The order of the low levels of BH⁴⁺ at R = 0.5 bohr

Two electrons move in the continuum around fixed nuclei: B and H are a distance R apart, where R = 0.5. In atomic units Ĥ = h₁ + h₂ + 1/r₁₂, with h = −∇²/2 − 5/r_B − 1/r_H. Energies omit the nuclear repulsion, 5/0.5 = 10. The point group is C∞v, of whose rotations about the z axis only multiples of 45° are used to sort the states. Levels are numbered 1¹Σ⁺, 2¹Σ⁺, … in each sector. How much of their order can be proved?

Bounds are rounded outwards (lower ones down, upper ones up). Gaps come from the printed numbers.

The states of h below −0.95 are counted by the eigenvalues above 1 of its Birman–Schwinger kernel. Expanding that in 1300 Sturmians, with a bound on the rest, shows that eigenvalue number 31 is at most 0.883, so there are only 30: 10×σ + 6×π + 3×δ + φ. Gaussian orbitals |i⟩ approximate those, and 5×σ + 3×π + δ more allow for correlation. Bounds on their residuals prove h ≥ Σ eᵢ|i⟩⟨i| − 0.95(1 − P), where P projects on all 43. These are the main ones used below, with their radius about the centre of charge, their mean inverse distance from each kind of centre (which shows where they sit) and their e:

orbital | √⟨r²⟩ | ⟨1/r_B⟩ | ⟨1/r_H⟩ | e
1σ | 0.347 | 5.02 | 2.05 | −14.500
2σ | 0.876 | 1.58 | 2.04 | −4.884
1π | 0.968 | 1.39 | 1.20 | −4.258
3σ | 1.19 | 1.34 | 0.90 | −3.988
4σ | 2.2 | 0.68 | 0.79 | −2.096
5σ | 1.8 | 0.69 | 0.72 | −2.036
2π | 1.9 | 0.67 | 0.68 | −2.013
1δ | 1.9 | 0.65 | 0.63 | −1.972
3π | 2.3 | 0.64 | 0.58 | −1.929
6σ | 2.6 | 0.62 | 0.48 | −1.842

Without repulsion a configuration has its bare energy, the sum of its e. A state with an electron outside P is only known to lie above −14.500 − 0.95 = −15.450, a ceiling on every bound from these orbitals. Bazley's projection restores part of the repulsion: by Cauchy–Schwarz, 1/r₁₂ is at least the operator that is (Q r₁₂ Q)⁻¹ on a set Q of configurations and 0 elsewhere, so that replacement lowers every level. Here Q holds all 1849 products, and the true Ĥ in the same space gives upper bounds (110 s). Each gap is relative to the level's distance below the one-electron ion at −14.499.

level | leading configuration (uncertified) | its bare energy | lower | upper | gap
1¹Σ⁺ | (1σ)² 99% | −14.500 − 14.500 = −29.000 | −26.181 | −25.995 | 1.6%
1³Σ⁺ | 1σ 2σ 97% | −14.500 − 4.884 = −19.384 | −18.158 | −18.144 | 0.38%
2¹Σ⁺ | 1σ 2σ 95% | −14.500 − 4.884 = −19.384 | −17.951 | −17.895 | 1.6%
1³Π | 1σ 1π 97% | −14.500 − 4.258 = −18.758 | −17.594 | −17.581 | 0.42%
2³Σ⁺ | 1σ 3σ 97% | −14.500 − 3.988 = −18.488 | −17.498 | −17.488 | 0.33%
1¹Π | 1σ 1π 95% | −14.500 − 4.258 = −18.758 | −17.474 | −17.440 | 1.2%
3¹Σ⁺ | 1σ 3σ 94% | −14.500 − 3.988 = −18.488 | −17.362 | −17.327 | 1.2%
3³Σ⁺ | 1σ 4σ 91% | −14.500 − 2.096 = −16.596 | −16.027 | −16.013 | 0.92%
4¹Σ⁺ | 1σ 4σ 88% | −14.500 − 2.096 = −16.596 | −15.983 | −15.953 | 2.1%
4³Σ⁺ | 1σ 5σ 92% | −14.500 − 2.036 = −16.536 | −15.922 | −15.902 | 1.4%
5¹Σ⁺ | 1σ 5σ 93% | −14.500 − 2.036 = −16.536 | −15.919 | −15.898 | 1.5%
2³Π | 1σ 2π 89% | −14.500 − 2.013 = −16.513 | −15.911 | −15.892 | 1.4%
2¹Π | 1σ 2π 93% | −14.500 − 2.013 = −16.513 | −15.907 | −15.887 | 1.4%
1³Δ | 1σ 1δ 94% | −14.500 − 1.972 = −16.472 | −15.884 | −15.865 | 1.4%
1¹Δ | 1σ 1δ 94% | −14.500 − 1.972 = −16.472 | −15.882 | −15.863 | 1.4%
3³Π | 1σ 3π 87% | −14.500 − 1.929 = −16.429 | −15.879 | −15.866 | 0.95%
3¹Π | 1σ 3π 86% | −14.500 − 1.929 = −16.429 | −15.849 | −15.828 | 1.6%
5³Σ⁺ | 1σ 6σ 92% | −14.500 − 1.842 = −16.342 | −15.846 | −15.834 | 0.90%

The same calculation puts every other level at −15.810 or above, so exactly 5·1 + 4·2 + 5·3 + 4·6 = 52 states lie lower, counting each level's spin and spatial degeneracy. The proved order is 1¹Σ⁺ < 1³Σ⁺ < 2¹Σ⁺ < 1³Π < 2³Σ⁺ < 1¹Π < 3¹Σ⁺ < 3³Σ⁺ < 4¹Σ⁺ < {4³Σ⁺, 5¹Σ⁺, 2³Π, 2¹Π} < {1³Δ, 1¹Δ, 3³Π} < {3¹Π, 5³Σ⁺}, with overlapping enclosures in braces. Repulsion puts 2³Σ⁺ below 1¹Π, although 1σ 3σ starts 0.270 above 1σ 1π.

Separate Temple–Lehmann bounds with correlated Gaussians narrow 1¹Σ⁺ to [−26.0027078, −26.0026894], 1³Σ⁺ to [−18.14687, −18.146427], 2¹Σ⁺ to [−17.90194, −17.90155], 1³Π to [−17.582788, −17.582492], 2³Σ⁺ to [−17.49076, −17.49035], 1¹Π to [−17.44774, −17.44340] and 3¹Σ⁺ to [−17.33120, −17.33082].

Where one configuration makes up at least half of both a triplet and a singlet of the same symmetry, the best of these enclosures test Hund's rule. The means are those of the pure configuration in each spin:

configuration | levels | ⟨r₁₂⟩ | ⟨1/r₁₂⟩ | singlet − triplet | lower level
1σ 2σ | 1³Σ⁺, 2¹Σ⁺ | 0.920, 0.846 | 1.30, 1.62 | [0.244487, 0.24532] | triplet
1σ 1π | 1³Π, 1¹Π | 0.972, 0.909 | 1.24, 1.45 | [0.134752, 0.139388] | triplet
1σ 3σ | 2³Σ⁺, 3¹Σ⁺ | 1.14, 1.12 | 1.04, 1.26 | [0.15915, 0.15994] | triplet
1σ 4σ | 3³Σ⁺, 4¹Σ⁺ | 2.06, 2.05 | 0.616, 0.682 | [0.030, 0.074] | triplet
1σ 5σ | 4³Σ⁺, 5¹Σ⁺ | 1.76, 1.76 | 0.678, 0.690 | [−0.017, 0.024] | undecided
1σ 2π | 2³Π, 2¹Π | 1.78, 1.78 | 0.666, 0.674 | [−0.015, 0.024] | undecided
1σ 1δ | 1³Δ, 1¹Δ | 1.81, 1.81 | 0.649, 0.654 | [−0.017, 0.021] | undecided
1σ 3π | 3³Π, 3¹Π | 2.18, 2.17 | 0.594, 0.647 | [0.017, 0.051] | triplet